A four-state model of the N1–N2 spin correlation in 1H-tetrazole, bounded by hand

1H-Tetrazole, CH₂N₄, is the planar ring NH–N–N–N–CH, numbered 1 to 5 in that order. The ring atoms lie on a circle in the yz plane, with z pointing from its centre to N1 and numbers increasing from +z towards +y, and outside bonds are radial. It has N1–N2 = 1.33, N2–N3 = 1.29, N3–N4 = 1.36, N4–C5 = 1.31, C5–N1 = 1.36, N–H = 1.01 and C–H = 1.09 Å. Take the Coulomb Hamiltonian Ĥ of 6 π electrons (30 more are frozen) in 5 orbitals: π₁² π₂² π₃² of Hartree–Fock (RHF) in cc-pVDZ, and the 2 virtual π combinations closest to the STO-3G space. A is the N1–N2 spin correlation, the scalar product of the π spins on the two atoms. Atomic orbitals are the valence STO-3G functions, projected on the active orbitals and Löwdin-orthogonalized.

Keep only the RHF determinant Φ and the normalized parts π₃² → π₄² of ĤΦ, π₂ → π₄ of AΦ and π₃² → π₅² of ĤΦ. In that order, rounding defines a finite model. With rows separated by semicolons, the energy above Φ's, in 0.01 Eh, is
H = [0, 9, 0, 9; 9, 74, −1, 8; 0, −1, 45, 0; 9, 8, 0, 86],
and A = −0.08872 + 0.001B, with
B = [0, −15, 108, 2; −15, 89, 16, 12; 108, 16, −30, 0; 2, 12, 0, −55].
Enclose ⟨B⟩ in the lowest eigenvector ψ of H, whose eigenvalue is E₀. Bounds are rounded outwards.

The bounds on s² and 2sΔ, and the second proof's energy U, are rounded up before they are used. Widths and the percentage come from the printed numbers.

Without its first row and column, H has Gershgorin discs that start at 74 − 1 − 8 = 65, 45 − 1 = 44 and 86 − 8 = 78. By interlacing, its second eigenvalue is at least β = 44. The discs of B give −154 ≤ B ≤ 132. A trial vector with mean energy U and variance σ² is within an angle of ψ whose sine s obeys s² ≤ σ²/(σ² + (β − U)²). If B has mean b and variance Δ² in it, splitting ψ along and across it gives b − 2sΔ − s²(b + 154) ≤ ⟨B⟩ ≤ b + 2sΔ + s²(132 − b).

Φ itself has U = b = 0, σ² = 9² + 9² = 162 and Δ² = 15² + 108² + 2² = 11893. So s² ≤ 162/(162 + 44²) ≈ 0.0773, 2sΔ ≤ 60.7, and ⟨B⟩ lies in [−73, 71].

First-order perturbation theory gives (1, −9/74, 0/45, −9/86), and 20 times that rounds to v = (20, −2, 0, −2). Then v·v = 408, Hv = (−36, 16, 2, −8) and Bv = (26, −502, 2128, 126), so U = −736/408 ≈ −1.803922, σ² = 1620/408 − U² ≈ 0.71646, b = 1272/408 ≈ 3.118 and Δ² = 4796940/408 − b² ≈ 11750. So s² ≤ 0.71646/(0.71646 + 45.804²) ≈ 0.000342, 2sΔ ≤ 4.01, and ⟨B⟩ lies in [−1.0, 7.2].

Correcting each entry but the first by its residual over H_ii − U gives (20, −2 − 12.4/75.8, −2/46.8, −2 + 11.6/87.8), and 5 times that rounds to v = (100, −11, 0, −9). Then v·v = 10202, Hv = (−180, 14, 11, 38) and Bv = (147, −2587, 10624, 563), so U = −18496/10202 ≈ −1.8129778, σ² = 34161/10202 − U² ≈ 0.061572, b = 38090/10202 ≈ 3.734 and Δ² = 119900523/10202 − b² ≈ 11740. So s² ≤ 0.061572/(0.061572 + 45.813²) ≈ 2.94×10⁻⁵, 2sΔ ≤ 1.18, and ⟨B⟩ lies in [2.5, 5.0].

A second proof needs no gap. If H + λB − L is positive, its mean in ψ gives λ⟨B⟩ ≥ L − E₀ ≥ L − U, with U = −1.81297 from the last v. Each L is just under the lowest eigenvalue of H + λB, found numerically, at the best of 12 round λ of each sign. For λ = 0.002 and L = −1.80849 that matrix is [1.80849, 8.97, 0.216, 9.004; 8.97, 75.98649, −0.968, 8.024; 0.216, −0.968, 46.74849, 0; 9.004, 8.024, 0, 87.69849]. Eliminating from the last row up, exactly but shown rounded, leaves [0.88405, 8.146176, 0.216; 8.146176, 75.252332, −0.968; 0.216, −0.968, 46.74849], then [0.883052, 8.150649; 8.150649, 75.232288], and finally 0.883052 − 8.150649²/75.232288 ≈ 1×10⁻⁵. All pivots are positive, so ⟨B⟩ ≥ (−1.80849 + 1.81297)/0.002 = 2.24.

For λ = −0.002 and L = −1.82115 that matrix is [1.82115, 9.03, −0.216, 8.996; 9.03, 75.64315, −1.032, 7.976; −0.216, −1.032, 46.88115, 0; 8.996, 7.976, 0, 87.93115]. Eliminating from the last row up, exactly but shown rounded, leaves [0.900793, 8.213997, −0.216; 8.213997, 74.919668, −1.032; −0.216, −1.032, 46.88115], then [0.899798, 8.209242; 8.209242, 74.896951], and finally 0.899798 − 8.209242²/74.896951 ≈ 6×10⁻⁶. All pivots are positive, so ⟨B⟩ ≤ (−1.82115 + 1.81297)/(−0.002) = 4.09.

The second proof's interval is 1.4 times narrower than the first proof's best. Together they put ⟨B⟩ in [2.5, 4.09], and this model's ⟨A⟩ in [−0.08622, −0.08463]. Diagonalization (uncertified) gives E₀ = −1.81383, a second eigenvalue of 45.0 against β = 44, and ⟨B⟩ = 3.167, of whose size the width is 50%. With all ¹A′ states of these orbitals, ⟨A⟩ would be −0.1017; the bounds cover neither the truncation nor the rounding.